The best shape of cluster for the ionic Hubbard model on the tetragonal lattice at n = 7/8

Spin-½ electrons move on an infinite three-dimensional lattice with sites A and B in each cell. Each cell's bonds, with the far end's cell offset in brackets, are of two types:
  α (in the layers): A–B, B–A(1,0,0), B–A(0,1,1), A–B(1,−1,−1), with t = 1
  β (between layers): B–A(0,1,0), B–A(0,0,1), with t = 0.3
Each site has six bonds.

  H = −Σ_bonds t T_ij + Σ_sites [U d_i + ε n_i],

with T_ij = Σ_σ (c†_iσ c_jσ + h.c.), n_i = n_i↑ + n_i↓ and d_i = n_i↑ n_i↓. Here U = 12; ε = 2 on A; ε = −2 on B. There are n = 7/8 electrons per site, or 7/4 per cell, and e is the ground-state energy per site.

Which of these clusters of five sites gives the highest lower bound on e? Sites are named by position, so B100 is site B of cell (1,0,0).
  (a) B001 A002 B002 B010 A011
  (b) B010 A011 B011 A012 B101
  (c) B010 A011 B011 A020 B100
  (d) A011 B011 A012 A021 B100
  (e) A000 B000 A001 A011 A100
  (f) B000 A001 B001 A002 A011
  (g) A010 B010 A011 B100 A110
  (h) A011 B011 A012 B100 A111
  (i) A011 B011 B100 B101 A111

Bounds are rounded outwards (lower ones down, upper ones up). Gaps come from the printed numbers.

Averaging a ground state over the lattice's symmetries keeps its energy and gives equivalent terms equal means. So if a cluster operator h has the same total coefficient, for each type of term, as one cell of H − μ Σ n_i, then 2e − 1.75μ = ⟨h⟩, which is at least the lowest level λ of h over all sectors of particle number and Sᶻ. Each bound has its own best μ, and a cluster's means refer to a mixture of the lowest states of h with the right density. A cell has four α bonds and two β bonds, so with the sites numbered as listed, equal weights are:
cluster | bonds | shape | weight of a bond (α, β) | of a site (A, B)
(a) | α 23, β 12 15 45 | path | 4, 2/3 | 1/2, 1/3
(b) | α 23 45, β 12 34 | path | 2, 1 | 1/2, 1/3
(c) | α 23 25, β 12 14 | tree | 2, 1 | 1/2, 1/3
(d) | α 12 15, β 23 24 | tree | 2, 1 | 1/3, 1/2
(e) | α 12 24 25, β 23 | star | 4/3, 2 | 1/4, 1
(f) | α 15 23, β 12 34 35 | 4-ring, one dangling site | 2, 2/3 | 1/3, 1/2
(g) | α 12 25 34, β 23 45 | 4-ring, one dangling site | 4/3, 1 | 1/3, 1/2
(h) | α 12 14 25 45, β 23 | 4-ring, one dangling site | 1, 2 | 1/3, 1/2
(i) | α 12 13 25 35, β 45 | 4-ring, one dangling site | 1, 2 | 1/2, 1/3

Upper bounds come from trial states. Uncorrelated sites, filled at random so as to minimize just the on-site terms, have energy −0.25. A Hartree–Fock state in a doubled cell (local spins up to 0.47, a net spin of 0.06 per site, densities that differ by up to 0.40 on equivalent sites) gives e ≤ −0.6460. Separate rods holding 5/9 of the bonds, in matrix-product states of bond dimension 120, give e ≤ −0.6933. A gap is the distance from a lower bound to −0.6933, relative to the energy −0.25 + 0.6933 = 0.4433 gained over the uncorrelated sites.

Each bound is at its best μ. N lists the particle numbers in one optimal mixture, with uncertified probabilities.
cluster | equal weights | optimized weights | gap | N | seconds
(a) | −3.3119 | −2.3288 | 369% | 3 (0.095), 4 (0.305), 5 (0.599), others (0.001) | 0.2
(b) | −2.4928 | −2.2339 | 348% | 4 (0.564), 5 (0.356), 6 (0.078), others (0.002) | 0.2
(c) | −2.0593 | −1.7330 | 235% | 4 (0.47), 5 (0.53) | 0.1
(d) | −1.9950 | −1.7923 | 248% | 4 (0.76), 5 (0.24) | 0.1
(e) | −1.3900 | −1.3488 | 148% | 4 (0.95), 5 (0.05) | 0.1
(f) | −2.5163 | −2.2062 | 341% | 3 (0.235), 4 (0.292), 5 (0.472), others (0.001) | 0.2
(g) | −1.9716 | −1.6825 | 223% | 4 (0.77), 5 (0.23) | 0.2
(h) | −1.4299 | −1.3552 | 149% | 4 (0.76), 5 (0.24) | 0.1
(i) | −1.4492 | −1.3956 | 158% | 4 (0.48), 5 (0.52) | 0.1

Cluster (e) is best either way. More bonds do not settle it: (f) has 5, against 4 in (e). Reweighting helps (a) most, by 0.9831.

The weights of (a), at μ = 0.68, round to
  h = −4 T_23 − 0.6 T_12 + 12 d_2 + 0.77 d_1 + 11.23 d_3 + 1.32 n_2 − 0.38 n_1 − 2.3 n_3.
With 0, 1, 2, … electrons the lowest levels are about 0.00, −4.90, −5.846, −5.848, −5.848, −5.848, −5.848, −5.848, −5.30, 5.57, 21.28. The proved minimum gives e ≥ [−5.8481 + 0.68 × 1.75]/2 ≥ −2.3291. A separate certificate, not shown, has less rounded coefficients, and its own minimum over all particle numbers gives −2.3288.

The weights of (h), at μ = 3.22, round to
  h = −2.44(T_12 + T_25)/2 − 1.56(T_14 + T_45)/2 − 0.6 T_23 + 10.73(d_1 + d_5)/2 + 1.27 d_3 + 8.76 d_2 + 3.24 d_4 − 1.17(n_1 + n_5)/2 − 0.05 n_3 − 3.98 n_2 − 1.24 n_4.
The levels are about 0.00, −4.82, −7.34, −8.19, −8.347, −8.346, −7.11, −4.91, −1.14, 4.45, 11.12. The proved minimum gives e ≥ [−8.3472 + 3.22 × 1.75]/2 = −1.3561. A separate certificate with less rounded coefficients gives −1.3552.

For (e), at μ = 3.37, h is the sum over rows of the coefficient times the average of the operators.
operators | equal share | mean at equal shares (uncertified) | optimized coefficient, rounded
d_i on A, total 12:
  d_1, d_4, d_5 | 3/4 | 0.02 | 12
  d_3 | 1/4 | 0.004 | 0
n_i on A, total −1.37:
  n_1, n_4, n_5 | 3/4 | 0.71 | −1.36
  n_3 | 1/4 | 0.93 | −0.01
The terms that leave no choice add −4(T_12 + T_24 + T_25)/3 − 0.6 T_23 + 12 d_2 − 5.37 n_2.
The levels are about 0.00, −6.33, −8.35, −8.53, −8.595, −8.596, −8.51, −5.51, −2.27, 2.62, 10.52. The proved minimum gives e ≥ [−8.5962 + 3.37 × 1.75]/2 ≥ −1.3494. A separate certificate with less rounded coefficients gives −1.3488. Equal weights let ⟨n_3⟩ exceed ⟨n_1⟩ by 0.22, and the optimum brings both to about 0.77.

The gap 0.6555 of (e) splits among the terms of H by the difference of their uncertified means:
term | coefficient per site | mean in the bound | in the best trial state | part of the gap
T_ij on α bonds | −2 | 0.8194 | 0.3864 | 0.866
T_ij on β bonds | −0.3 | 0.5409 | 0.0000 | 0.162
d_i on A | 6 | 0.0180 | 0.0099 | −0.049
d_i on B | 6 | 0.0936 | 0.0444 | −0.295
n_i on A | 1 | 0.7662 | 0.7518 | −0.014
n_i on B | −1 | 0.9838 | 0.9982 | −0.014

Two shapes can share H, each adding its own λ. Pairing (e) with (h) gives −1.3350 and with (i) −1.3419, and pairing it with (a), (b), (c), (d), (f) or (g) gains nothing at this precision.

Result: −1.3350 ≤ e ≤ −0.6933, a gap of 145%. The lower bound comes from pairing (e) with (h), by a separate certificate that is not shown. The best mean-field energy found, −0.6460, is too high by 0.0473 to 0.6890.

With U set to zero, the optimized bounds become (a) −4.0694, (b) −4.0147, (c) −3.2657, (d) −3.5066, (e) −3.3633, (f) −3.9873, (g) −3.7393, (h) −3.2989 and (i) −3.0612, so now (i) is best.